Exactly solvable pieces for the spin-5/2 Heisenberg model on the body-centred cubic lattice

Spins 5/2 sit on the infinite body-centred cubic lattice. Its 3D cell has one site (A), and A(1,0,0) is A shifted by (1,0,0) cells. Each cell's four bonds are equivalent, with J = 1: A–A(1,0,0), A–A(0,1,0), A–A(0,0,1), A–A(1,1,1).
H = Σ J Sᵢ·Sⱼ counts each bond once, with ħ = 1. Bound the ground-state energy per site, e.

Decimal bounds are rounded outwards (lower ones down, upper ones up). Gaps and percentages come from the printed numbers.

Let c be the mean of ⟨S·S⟩ over the bonds. There are 4 bonds per site, so e = 4c. An operator inequality on a small piece, averaged over its symmetry copies, constrains c in any state. Minimizing e under such constraints gives a lower bound. A piece's sites are numbered as listed, and a sum of spins shares its letter with its quantum number.

Single bonds allow −35/4 ≤ c ≤ 25/4, so e ≥ −35, with the optimum c = −35/4.

Stars.
(a) On the eight-arm star {A, A(1,0,0), A(−1,0,0), A(0,1,0), A(0,−1,0), A(0,0,1), A(0,0,−1), A(1,1,1), A(−1,−1,−1)}, K = S₂+…+S₉ and T = S₁+K give S₁·K = (1/2)T(T+1) − (1/2)K(K+1) − 35/8, with minimum −105/2 at (K, T) = (20, 35/2) (next −50 at (19, 33/2), then −95/2 at (18, 31/2)). Its eight bonds give 8c ≥ −105/2, which the last optimum's −70 violates.
By (a), e = (1/2)(8c) ≥ −105/4, now at c = −105/16.

Complete multipartite pieces.
(b) On the complete bipartite graph of 2 + 4 sites {A, A(1,1,0), A(1,0,0), A(0,1,0), A(0,0,−1), A(1,1,1)}, K = S₁+S₂, L = S₃+S₄+S₅+S₆ and T = K+L give K·L = (1/2)T(T+1) − (1/2)L(L+1) − (1/2)K(K+1), with minimum −55 at (K, L, T) = (5, 10, 5) (next −50 at (5, 9, 4)). Its eight bonds give 8c ≥ −55, which the last optimum's −105/2 satisfies.
They gain nothing, as c = −105/16 still satisfies the one inequality kept for these pieces.

Trial states give upper bounds.
Put A up, reversing with each step along the first, second or third axis. Then 4 of 4 bonds are antiparallel, so c = −25/4 and e ≤ −25.
On each antiparallel bond, with i up and j down, now apply exp(−2iθ SˣᵢSʸⱼ), and write s = sin θ, u = cos θ. These gates commute, and a partner of spin S shortens a site's mean spin by u^(2S). Summing 2S over a site's partners gives m = 40. With g = uᵐ⁻¹, a gated bond's ⟨S·S⟩ is multiplied by gᵢgⱼ + s(gᵢ + gⱼ):
  c = −(25/4)u⁷⁸ − (25/2)su³⁹
At s = 0.03, c ≈ −6.4028 and e ≤ −25.6112.

Each row keeps the pieces above it, except in the last column. Gaps run from the exact fractions above to the −25.6112 of the gated state, relative to its magnitude.
pieces added | inequalities kept for these pieces (the strongest for each left side) | e ≥ | gap | e ≥ from these and single bonds
single bonds | 2 | −35.0000 | 37% | −35.0000
stars | 1 | −26.2500 | 2.5% | −26.2500
complete multipartite pieces | 1 | −26.2500 | 2.5% | −27.5000
The last column also rests on:
  for complete multipartite pieces, e = (1/2)(8c) ≥ −55/2

So −26.2500 ≤ e ≤ −25.6112.